A two-dimensional trion with unlike holes: a lower bound from the local energy, built term by term

Particles 1, 2 and 3 move in the xy plane with masses 4, 20 and 1 and charges 1, 1 and −1, and their centre of mass is at rest. The distances of 1 and 2 from 3 are a and b, and from each other u. Throughout, ∇² stands for Σ∇ᵢ²/mᵢ and ∇f·∇g for Σ∇ᵢf·∇ᵢg/mᵢ, summed over the moving particles. E is the ground-state energy. In units with ħ = 1, in which the Coulomb energy of unit charges at unit distance is 1,
  H = −∇²/2 + V, with V = −1/a − 1/b + 1/u.
A large variational calculation gives E ≈ −2.11406 (computed), and the continuum starts at −40/21. The task is to prove a lower bound without a basis set.

The configurations are |a − b| ≤ u ≤ a + b. The cosines of the triangle's angles at 1, 2 and 3 are c₁ = (a² + u² − b²)/(2au), c₂ = (b² + u² − a²)/(2bu) and c = (a² + b² − u²)/(2ab). The lowest state is unique and has no nodes, so it is a function of a, b and u. With Δ = ∇²,
  |∇a|² = 5/4, |∇b|² = 21/20, |∇u|² = 3/10, ∇a·∇b = c, ∇a·∇u = c₁/4, ∇b·∇u = c₂/20, Δa = 5/(4a), Δb = 21/(20b), Δu = 3/(10u).

The local energy of φ = exp(−S) is
  W = Hφ/φ = V + ΔS/2 − |∇S|²/2.
For any state ψ of this form, integration by parts gives ⟨ψ|H − W|ψ⟩ = ∫|∇ψ − ψ∇φ/φ|²/2 ≥ 0, so E ≥ inf W (Barta's inequality). Here S must be finite inside the region. It may have cusps, but no kink across a surface, which would add a delta function to W. W is concave in the coefficients of S, so optimizing them is a convex problem with one constraint for each configuration, and only a few constraints are active. Adding a multiple of f to S changes W at the rate Δf/2 − ∇S·∇f. It can raise the best bound by at most its coefficient times the sum of these rates, weighted by the active constraints' Lagrange multipliers. Limits are for ε → 0⁺. Where W diverges, the constraint is that its leading coefficient is not negative, and the rates are those of that coefficient. The rates use the printed coefficients. Multipliers and optimized values are only computed. The multipliers add up to 1, apart from those where W diverges, and negligible ones are left out. “Proved” means that W ≥ the bound, with its denominators cleared, was verified rigorously for all configurations by Bernstein subdivision. Proved bounds are rounded down, and the gaps and their percentages come from the bounds and E as printed.

Start with S = αa + βb + γu, for which
  W = (5α − 8)/(8a) + (21β − 40)/(40b) + (3γ + 20)/(20u) − 5α²/8 − 21β²/40 − 3γ²/20 − αβc − αγc₁/4 − βγc₂/20.
With γ = 0, β = 1.91 and α = 1.6, E ≥ −6.6 is proved, which leaves a gap of 4.5 to the computed E.
At the optimum, the active constraints are:
  (1) a = 1/ε + 1, b = 1, u = 1/ε (particle 1 far away, in line on the same side of 3): W → −5α²/8 − αβ − αγ/4 − 21β²/40 + βγ/20 − 3γ²/20 + 21β/40 − 1, multiplier 0.5
  (2) a = 1, b = 1/ε + 1, u = 1/ε (particle 2 far away, in line on the same side of 3): W → −5α²/8 − αβ + αγ/4 − 21β²/40 − βγ/20 − 3γ²/20 + 5α/8 − 1, multiplier 0.5
  (3) a = 1 + ε, b = ε, u = 1 (particle 2 at 3, in line on the same side of 3): εW → 21β/40 − 1, multiplier 6.4
  (4) a = ε, b = 1 + ε, u = 1 (particle 1 at 3, in line on the same side of 3): εW → 5α/8 − 1, multiplier 5.7
Constraint (1) lies on a = 1/ε + ℓ, b = ℓ, u = 1/ε for some ℓ, where
  W → (21β − 40)/(40ℓ) − 5(α + 0.8β + 0.2γ)²/8 − (β − γ)²/8.

Each new term comes from a scan of simple ones, with constants sized from the variational wave function. Every candidate in turn is added, with all the coefficients roughly optimized, and one is picked by how much of the gap it closes, with a penalty for a long Δf. The other candidates shown are sampled afterwards, favouring those that gain, but leaving out any that beat it or nearly tie. Pairs of the candidates shown are tried too, though some may be skipped. A pair is kept only if it looks clearly better than those tried that include the term picked and have no tiny coefficient. The search also tries dropping a term that it added earlier, or changing any constant in it. These tries are reported only when they are adopted.

Round 1. About 190 candidates are tried for a term δf, including these:
  f = abu/(1 + a + b + u)².
  f = bu/(5 + b + u)², Δf = 3b/(10u(5 + b + u)²) + 21u/(20b(5 + b + u)²) + c₂/(10(5 + b + u)²) − b(9 + c₂)/(5(5 + b + u)³) − u(63 + 2c₂)/(10(5 + b + u)³) + 3bu(27 + 2c₂)/(10(5 + b + u)⁴).
  f = ab/(a + b), Δf = (21a⁴ + 19a³b + 15ab³ − 40abu² + 25b⁴)/(20ab(a + b)³).
  f = b²/(10 + a + b + u), Δf = 21/(5(10 + a + b + u)) − 5b²/(4a(10 + a + b + u)²) − 3b²/(10u(10 + a + b + u)²) − b(105 + 80c + 4c₂)/(20(10 + a + b + u)²) + b²(26 + 20c + 5c₁ + c₂)/(5(10 + a + b + u)³).
  f = ln(3 + a), Δf = 5/(4a(3 + a)) − 5/(4(3 + a)²).
The rates are left out, because not all their weighted sums are reliable.
With all the coefficients optimized again:
  f | best δ | bound
  abu/(1 + a + b + u)² | no gain (meaning under about 1% of what is left to gain)
  bu/(5 + b + u)² | no gain
  ab/(a + b) | 0.37 | −5.3
  b²/(10 + a + b + u) | −0.85 | −6.4
  ln(3 + a) | 0.43 | −6.4
Some of their pairs, including the one that looked best, as δf + ηg:
  f | g | best δ, η | bound
  bu/(5 + b + u)² | ab/(a + b) | 0.52, 0.37 | −5.3
  ab/(a + b) | ln(3 + a) | 0.48, 1.6 | −5.0
  bu/(5 + b + u)² | b²/(10 + a + b + u) | 0.50, −0.90 | −6.4
  b²/(10 + a + b + u) | ln(3 + a) | −3.1, 8.0 | −4.5
Keep b²/(10 + a + b + u) and ln(3 + a), so that S = αa + βb + γu + δb²/(10 + a + b + u) + η ln(3 + a).
With η = 8, δ = −3, γ = 1, β = 2 and α = −0.92, E ≥ −4.6 is proved, which leaves a gap of 2.5.
At the optimum, the active constraints are:
  (1) a = 0.12, b = 1, u = 0.88 (in line on the same side of 3): multiplier 0.6
  (2) a = 0.77, b = 0.07, u = 0.7 (in line on the same side of 3): multiplier 0.33
  (3) a = 0.5, b = 1/ε, u = 1/ε + 0.5 (particle 2 far away, in line on opposite sides of 3): multiplier 0.07
Constraint (3) lies on a = ℓ, b = 1/ε, u = 1/ε + ℓ for some ℓ, where
  W → (20α − 5δ − 32)/(32ℓ) − (β + γ + 0.5δ)²/8 + 5η/(8ℓ(3 + ℓ)) − 5η/(8(3 + ℓ)²) − 5(α − 0.8β + 0.2γ − 0.9δ + η/(3 + ℓ))²/8.

Round 2. About 190 candidates are tried for a term ζf, including these:
  f = ln(0.5 + a² + b²), Δf = 4(23 + a² + 5b² + 20u²)/(5(1 + 2a² + 2b²)²).
  f = ln(5 + b² + u²), Δf = (135 + a² + 5b² + 20u²)/(5(5 + b² + u²)²).
  f = ab/(a + b + u), Δf = (a⁴ − 2a³b + 21a³u + 40a²u² − 10ab³ − 40abu² + 5b⁴ + 25b³u + 40b²u² − 20u⁴)/(20abu(a + b + u)²).
  f = ln(2 + b² + u²), Δf = (54 + a² + 5b² + 20u²)/(5(2 + b² + u²)²).
With all the coefficients optimized again:
  f | rates at (1), (2), (3) | weighted sum | best ζ | bound
  ln(0.5 + a² + b²) | −3.0, −2.9, 0 | −2.8 | −0.60 | −3.46
  ln(5 + b² + u²) | −0.63, 0.27, 0 | −0.29 | −0.53 | −4.46
  ab/(a + b + u) | 0.79, 2.0, −1.0 | 1.1 | 1.1 | −3.51
  ln(2 + b² + u²) | −1.2, 0.57, 0 | −0.53 | −0.26 | −4.46
Keep ln(0.5 + a² + b²), so that S = αa + βb + γu + δb²/(10 + a + b + u) + η ln(3 + a) + ζ ln(0.5 + a² + b²).
With ζ = −0.6, η = 5.3, δ = −2.6, γ = 1, β = 2.17 and α = 0.04, E ≥ −3.47 is proved, which leaves a gap of 1.4.
At the optimum, the active constraints are:
  (1) a = 0.45, b = 0.09, u = 0.36 (in line on the same side of 3): multiplier 0.28
  (2) a = 0.28, b = 2.82, u = 2.54 (in line on the same side of 3): multiplier 0.26
  (3) a = 0.09, b = 0.48, u = 0.39 (in line on the same side of 3): multiplier 0.23
  (4) a = 0.27, b = 0.27, u = 0.4 (96° apart as seen from 3): multiplier 0.08
  (5) a = 0.5, b = 1/ε, u = 1/ε + 0.5 (particle 2 far away, in line on opposite sides of 3): multiplier 0.08
  (6) a = 2.9, b = 0.3, u = 2.6 (in line on the same side of 3): multiplier 0.07

Round 3. About 180 candidates are tried for a term κf, including these:
  f = ln(0.3 + a), Δf = 5/(4a(0.3 + a)) − 5/(4(0.3 + a)²).
  f = (a − b)²/(3 + u)², Δf = 5(a − b)/(2a(3 + u)²) − 21(a − b)/(10b(3 + u)²) + (23 − 20c)/(5(3 + u)²) − 3(a − b)²/(5u(3 + u)³) + 2(a − b)(c₂ − 5c₁)/(5(3 + u)³) + 9(a − b)²/(5(3 + u)⁴).
  f = bu/(0.5 + b + u), Δf = 3b/(10u(0.5 + b + u)) + 21u/(20b(0.5 + b + u)) + c₂/(10(0.5 + b + u)) − b(9 + c₂)/(10(0.5 + b + u)²) − u(63 + 2c₂)/(20(0.5 + b + u)²) + bu(27 + 2c₂)/(10(0.5 + b + u)³).
  f = ab/(2 + a + b)², Δf = 21a/(20b(2 + a + b)²) + 5b/(4a(2 + a + b)²) + 2c/(2 + a + b)² − a(63 + 40c)/(10(2 + a + b)³) − b(15 + 8c)/(2(2 + a + b)³) + 3ab(23 + 20c)/(5(2 + a + b)⁴).
With all the coefficients optimized again:
  f | rates at (1), (2), (3), (4), (5), (6) | weighted sum | best κ | bound
  ln(0.3 + a) | −3.6, −2.8, 6.2, −0.47, −3.1, −0.92 | −0.66 | −0.11 | −3.43
  (a − b)²/(3 + u)² | −0.29, −0.34, −0.38, 0.22, 0, −0.29 | −0.26 | −2.8 | −2.97
  bu/(0.5 + b + u) | 0.60, −0.59, −0.40, −0.18, 0.21, −0.85 | −0.13 | −0.37 | −3.43
  ab/(2 + a + b)² | 0.21, −0.10, 0.27, −0.033, 0, −0.12 | 0.084 | 2.4 | −3.28
Keep (a − b)²/(3 + u)², so that S = αa + βb + γu + δb²/(10 + a + b + u) + η ln(3 + a) + ζ ln(0.5 + a² + b²) + κ(a − b)²/(3 + u)².
With κ = −3, ζ = −0.27, η = 4.2, δ = −2, γ = 0.6, β = 1.91 and α = 0.2, E ≥ −3 is proved, which leaves a gap of 0.89.
At the optimum, the active constraints are:
  (1) a = 0.54, b = 0.19, u = 0.49 (65° apart as seen from 3): multiplier 0.8
  (2) a = 0.4, b = 1.89, u = 1.53 (23° apart as seen from 3): multiplier 0.17
  (3) a = 1.9, b = 0.4, u = 1.5 (in line on the same side of 3): multiplier 0.03
  (4) a = ε², b = ε + ε², u = ε (both at 3, in line on the same side of 3): ε²W → 5α/8 + 5η/24 − 1, multiplier 1.5

Round 4. About 180 candidates are tried for a term νf, including these:
  f = (u − a)²/(0.5 + b), Δf = −5(u − a)/(2a(0.5 + b)) + 3(u − a)/(5u(0.5 + b)) + (31 − 10c₁)/(10(0.5 + b)) − 21(u − a)²/(20b(0.5 + b)²) + (20c − c₂)(u − a)/(5(0.5 + b)²) + 21(u − a)²/(10(0.5 + b)³).
  f = ln(2 + (b − u)²), Δf = 21(b − u)/(10b(2 + (b − u)²)) − 3(b − u)/(5u(2 + (b − u)²)) + (27 − 2c₂)/(10(2 + (b − u)²)) + (2c₂ − 27)(b − u)²/(5(2 + (b − u)²)²).
  f = u²/(0.5 + a + b)², Δf = 6/(5(0.5 + a + b)²) − 5u²/(2a(0.5 + a + b)³) − 21u²/(10b(0.5 + a + b)³) − 2u(5c₁ + c₂)/(5(0.5 + a + b)³) + 3u²(23 + 20c)/(5(0.5 + a + b)⁴).
  f = b/(0.5 + a + u), Δf = 21/(20b(0.5 + a + u)) − (20c + c₂)/(10(0.5 + a + u)²) − 5b/(4a(0.5 + a + u)²) − 3b/(10u(0.5 + a + u)²) + b(31 + 10c₁)/(10(0.5 + a + u)³).
  f = b/(2 + a + u), Δf = 21/(20b(2 + a + u)) − (20c + c₂)/(10(2 + a + u)²) − 5b/(4a(2 + a + u)²) − 3b/(10u(2 + a + u)²) + b(31 + 10c₁)/(10(2 + a + u)³).
With all the coefficients optimized again:
  f | rates at (1), (2), (3), (4) | weighted sum | best ν | bound
  (u − a)²/(0.5 + b) | 1.4, 3.2, −1.5, 0 | 1.6 | 0.11 | −2.86
  ln(2 + (b − u)²) | 0.45, −0.32, 0.94, 0 | 0.33 | 0.19 | −2.92
  u²/(0.5 + a + b)² | 1.0, 1.4, 1.2, 0 | 1.1 | 0.38 | −2.65
  b/(0.5 + a + u) | 0.27, −0.61, −0.32, 0 | 0.10 | no gain
  b/(2 + a + u) | 0.123, −0.471, −0.236, 0 | 0.011 | no gain
Keep u²/(0.5 + a + b)², so that S = αa + βb + γu + δb²/(10 + a + b + u) + η ln(3 + a) + ζ ln(0.5 + a² + b²) + κ(a − b)²/(3 + u)² + νu²/(0.5 + a + b)².
With ν = 0.4, κ = −2.6, ζ = −0.17, η = 5.2, δ = −2.4, γ = 0.3, β = 1.905 and α = −0.13, E ≥ −2.67 is proved, which leaves a gap of 0.56.
At the optimum, the active constraints are:
  (1) a = 0.39, b = 1.44, u = 1.05 (in line on the same side of 3): multiplier 0.34
  (2) a = 0.46, b = 0.18, u = 0.64 (in line on opposite sides of 3): multiplier 0.32
  (3) a = 1.04, b = 0.28, u = 0.76 (in line on the same side of 3): multiplier 0.3
  (4) a = 0.5, b = 1/ε, u = 1/ε + 0.5 (particle 2 far away, in line on opposite sides of 3): multiplier 0.04
  (5) a = ε², b = ε + ε², u = ε (both at 3, in line on the same side of 3): ε²W → 5α/8 + 5η/24 − 1, multiplier 0.84
  (6) a = 1/ε + ε, b = ε, u = 1/ε (particle 2 at 3, particle 1 far away, in line on the same side of 3): εW → 21β/40 − 1, multiplier 0.29
  (7) a = 0.3 + ε, b = ε, u = 0.3 (particle 2 at 3, in line on the same side of 3): εW → 21β/40 − 7κ/242 − 189ν/1024 − 1, multiplier 0.16

Round 5. About 180 candidates are tried for a term τf, including these:
  f = ln(5 + u²), Δf = 6/(5 + u²)².
  f = (b − u)/(0.3 + a), Δf = 21/(20b(0.3 + a)) − 3/(10u(0.3 + a)) − 5(b − u)/(4a(0.3 + a)²) + (c₁ − 4c)/(2(0.3 + a)²) + 5(b − u)/(2(0.3 + a)³).
  f = abu/(1 + a + b + u)².
  f = (a − b)²/(2 + a + b)², Δf = 5(a − b)/(2a(2 + a + b)²) − 21(a − b)/(10b(2 + a + b)²) + (23 − 20c)/(5(2 + a + b)²) − 5(a − b)²/(2a(2 + a + b)³) − 21(a − b)²/(10b(2 + a + b)³) − 8(a − b)/(5(2 + a + b)³) + 3(23 + 20c)(a − b)²/(5(2 + a + b)⁴).
  f = ln(0.5 + a + u), Δf = 5/(4a(0.5 + a + u)) + 3/(10u(0.5 + a + u)) − (31 + 10c₁)/(20(0.5 + a + u)²).
With all the coefficients optimized again:
  f | best τ | bound
  ln(5 + u²) | 3.4 | −2.51
  (b − u)/(0.3 + a) | no gain
  abu/(1 + a + b + u)² | no gain
  (a − b)²/(2 + a + b)² | 1.1 | −2.57
  ln(0.5 + a + u) | 0.070 | −2.63
Keep ln(5 + u²), so that S = αa + βb + γu + δb²/(10 + a + b + u) + η ln(3 + a) + ζ ln(0.5 + a² + b²) + κ(a − b)²/(3 + u)² + νu²/(0.5 + a + b)² + τ ln(5 + u²).
With τ = 3.4, ν = 0.4, κ = −2.5, ζ = −0.18, η = 5.3, δ = −2.6, γ = −0.8, β = 1.91 and α = −0.16, E ≥ −2.53 is proved, which leaves a gap of 0.42.

In all, S = −0.16a + 1.91b − 0.8u − 2.6b²/(10 + a + b + u) + 5.3 ln(3 + a) − 0.18 ln(0.5 + a² + b²) − 2.5(a − b)²/(3 + u)² + 0.4u²/(0.5 + a + b)² + 3.4 ln(5 + u²)
gives E ≥ −2.53. The gap is 9.3% of the first one, and 200% of the binding energy. Optimized, all the terms give −2.51, and leaving out one that was added earlier would give:
  without b²/(10 + a + b + u): −6.4
  without ln(3 + a): −6.4
  without ln(0.5 + a² + b²): −2.80
  without (a − b)²/(3 + u)²: −2.91
  without u²/(0.5 + a + b)²: −2.85